Bounds from closed walks for the Hubbard model on a chain with hexagons and five sites per cell at n = 1

Spin-½ electrons move on an infinite one-dimensional lattice with sites A, B, C, D and E in each cell. Each cell's bonds, with the far end's cell offset in brackets, are of four types:
  α: A–E, B–E
  β: C–E, D–E
  γ: A–C(1), D–B(1)
  δ: B–A(1)
Coordination numbers are 3 for A and B, 2 for C and D, and 4 for E.

  H = −Σ_bonds t T_ij + Σ_sites U d_i,

with T_ij = Σ_σ (c†_iσ c_jσ + h.c.), n_i = n_i↑ + n_i↓ and d_i = n_i↑ n_i↓. Here t = 1 and U = 6. There is n = 1 electron per site, and e is the ground-state energy per site. What do closed walks prove about e and ⟨d⟩?

Bounds are rounded outwards (lower ones down, upper ones up). Gaps come from the printed bounds, as does the percentage after “at least”, which is rounded down.

The Langer–Mattis bound. The lattice is bipartite, so averaging over particle–hole conjugation makes every ⟨n_iσ⟩ = ½. Then b_iσ = (2n_i,−σ − 1)c_iσ has {b, b†} = 1 and ⟨{c, b†}⟩ = 0, so c and b obey Pauli's principle as two orbitals would. Since d = (c†b + b†c)/4 + n_σ/2, H is quadratic in them apart from U/4 per site, and a level ε of the hopping matrix gives the block [[ε, 0.75], [0.75, 0]] for each spin. Filling the negative levels gives
  e ≥ 1.5 − avg √(ε² + 2.25),
where avg is the mean over that matrix's spectrum. The Fermi sea in a staggered magnetic field ±Δ has ⟨d_i⟩ = ¼ − m_i², m_i being its staggered shift of ⟨n_i↑⟩. With |U|m² ≥ 2Δm − Δ²/|U|,
  e ≤ 1.5 + Δ²/6 − avg √(ε² + Δ²).

At wave number k the levels solve ε⁵ − 7ε³ + (6 cos k)ε² + (7 − 4 cos 2k)ε − 4 cos k + 2 cos 3k = 0. Let w count the walks of j steps to each site. Then Σw², averaged over the start, is M_2j = avg ε^2j.
  From A (and likewise B), by j:
    1: 1 on B(−1), E, C(1). Σw² = 3.
    2: 3 on A; 1 on D(−2), E(−1), B, C, D, E(1). Σw² = 15.
    3: 6 on E; 5 on B(−1); 4 on C(1); 2 on A(−1), D(−1), A(1), B(1); 1 on E(−2), C(−1), D(1). Σw² = 96.
    4: 15 on A; 10 on E(−1), B; 9 on E(1); 8 on C, D; 6 on D(−2); 3 on B(−2); 2 on A(−2), A(2), C(2); 1 on C(−2), B(2). Σw² = 693.
    5: 41 on E; 31 on B(−1); 24 on C(1); 21 on A(−1), A(1); 20 on D(−1); 19 on B(1); 12 on E(−2), C(−1); 10 on D(1); 5 on E(2); 3 on D(−3); 2 on B(−3), C(3); 1 on A(−3), A(3). Σw² = 5293.
  From C (and likewise D), by j:
    1: 1 on A(−1), E. Σw² = 2.
    2: 2 on C; 1 on B(−2), E(−1), A, B, D. Σw² = 9.
    3: 5 on E; 4 on A(−1); 2 on B(−1), D(−1); 1 on D(−3), E(−2), C(−1), A(1), B(1), C(1). Σw² = 55.
    4: 9 on E(−1), C; 8 on A, B; 6 on B(−2), D; 3 on D(−2), E(1); 2 on A(−2); 1 on E(−3), C(−2), A(2), C(2). Σw² = 388.
    5: 31 on E; 24 on A(−1); 20 on B(−1); 17 on D(−1); 12 on E(−2), A(1); 11 on C(−1), C(1); 10 on B(1); 7 on D(−3); 3 on B(−3), D(1); 2 on A(−3), E(2); 1 on C(−3), C(3). Σw² = 2933.
  From E, by j:
    1: 1 on A, B, C, D. Σw² = 4.
    2: 4 on E; 1 on A(−1), B(−1), D(−1), A(1), B(1), C(1). Σw² = 22.
    3: 6 on A, B; 5 on C, D; 3 on E(−1), E(1); 1 on B(−2), D(−2), A(2), C(2). Σw² = 144.
    4: 22 on E; 10 on B(−1), A(1); 9 on A(−1), D(−1), B(1), C(1); 3 on C(−1), D(1); 2 on E(−2), E(2); 1 on D(−3), C(3). Σw² = 1036.
    5: 41 on A, B; 31 on E(−1), C, D, E(1); 12 on B(−2), D(−2), A(2), C(2); 5 on A(−2), B(2); 2 on C(−2), D(2); 1 on E(−3), E(3). Σw² = 7842.
Carried on to j = 6, this gives M_2 = (2 × 3 + 2 × 2 + 4)/5 = 2.8, M_4 = (2 × 15 + 2 × 9 + 22)/5 = 14, M_6 = (2 × 96 + 2 × 55 + 144)/5 = 89.2, M_8 = (2 × 693 + 2 × 388 + 1036)/5 = 639.6, M_10 = 4858.8 and M_12 = 38039.6.

In x = ε², the square root has negative even derivatives and positive odd ones. So Gauss's quadrature overestimates its mean, and Radau's, with an extra node at x = 0, underestimates it.
  One Gauss node, at M_2: e ≥ 1.5 − √(2.8 + 2.25) ≥ −0.7473.
  One Radau node, at M_4/M_2 = 5 with weight M_2²/M_4 = 0.56, and Δ = 2.6: 1.5 + 169/150 − (0.44) × 2.6 − (0.56)√(5 + 6.76) gives e ≤ −0.4377.
More nodes are zeros of the orthogonal polynomials P_(j+1) = εP_j − a_j P_(j−1), with a_j = 2.8, 2.2, 240/77, 1817/924, 37543/21804, ≈2.3062. Numbers marked ≈ are rounded from exact fractions, which the later steps use. Each sum is of weight × square root, and its bound is certified from unrounded values.
  Gauss, to M_6: 77x² − 625x + 672 = 0 at 1.27570 and 6.84119; 0.72612 × 1.87768 + 0.27388 × 3.01516 ≈ 2.18921, so e ≥ −0.6893.
  Radau, to M_8, Δ = 2.6: 84x² − 847x + 1559 = 0 at 2.42272 and 7.66061; 0.23310 × 2.60000 + 0.58706 × 3.03030 + 0.17984 × 3.79745 ≈ 3.06796, so e ≤ −0.4412.
  Gauss, to M_10: 1817x³ − 21450x² + 59117x − 27304 = 0 at 0.57661, 3.27780 and 7.95076; 0.43281 × 1.68125 + 0.41926 × 2.35113 + 0.14793 × 3.19386 ≈ 2.18586, so e ≥ −0.6859.
  Radau, to M_12, Δ = 2.6: 3413x³ − 48162x² + 190409x − 197368 = 0 at 1.63301, 4.36431 and 8.11402; 0.17253 × 2.60000 + 0.47246 × 2.89707 + 0.22725 × 3.33531 + 0.12776 × 3.85669 ≈ 3.06801, so e ≤ −0.4413.
Walks of 16, 24 or 32 steps give −0.6857 ≤ e ≤ −0.4413, in <0.1 s. By Radau's rule the lower formula is at most −0.6856.

Anderson's bound instead spreads one cell of H − μN over equivalent terms of an operator h on the sites A0 B0 E0 A1 C1 E1, numbered from 1, and takes its lowest level over all particle numbers. Sites are named by position, so B1 is site B of cell 1. The best weights, at μ = 3, round to
  h = −0.44 T_13 − 0.09 T_23 − 1.47 T_46 − 2 T_56 − 2 T_15 − T_24 + 4.39 d_1 + 1.69 d_2 + 5.92 d_4 + 12 d_5 − 0.41 d_3 + 6.41 d_6 − 2.19 n_1 − 0.85 n_2 − 2.96 n_4 − 6 n_5 + 0.21 n_3 − 3.21 n_6.
With 0, 1, 2, … electrons the lowest levels are about 0.00, −7.72, −12.86, −16.05, −18.32, −19.138, −19.138, −19.129, −18.32, −16.05, −12.86, −7.72, 0.00. The proved minimum gives e ≥ [−19.1384 + 3 × 5]/5 ≥ −0.8277.
Below, U varies, and the best bounds' gap is relative to |upper bound|.
U | Langer–Mattis | cluster | upper bound | gap
1.5 | −1.1784 | −1.5333 | −1.1089 | 6.3%
3 | −0.9623 | −1.2421 | −0.7750 | 24%
6 | −0.6857 | −0.8277 | −0.4413 | 55%
12 | −0.4176 | −0.4567 | −0.2298 | 82%
24 | −0.2259 | −0.2351 | −0.1162 | 94%
The cluster is better in no row. At large U the two formulas tend to −5.6/|U| and −2.8/|U|.

At U = 6, a matrix-product state of bond dimension 100 improves the upper bound to −0.5280, so at least 35% of the gap between the two 32-step bounds lies on the upper side. Thus −0.6857 ≤ e ≤ −0.5280. The lower bound comes from walks of 32 steps, by a separate certificate that is not shown. Since e is concave in U with slope ⟨d⟩, the chord to U = 12 gives ⟨d⟩ ≥ (−0.4176 + 0.5280)/6 ≥ 0.018, and that to U = 1.5 gives ⟨d⟩ ≤ (−0.5280 + 1.1784)/4.5 ≤ 0.145. Uncertified, the lower formula's slope is 0.069, and the best trial state has 0.074.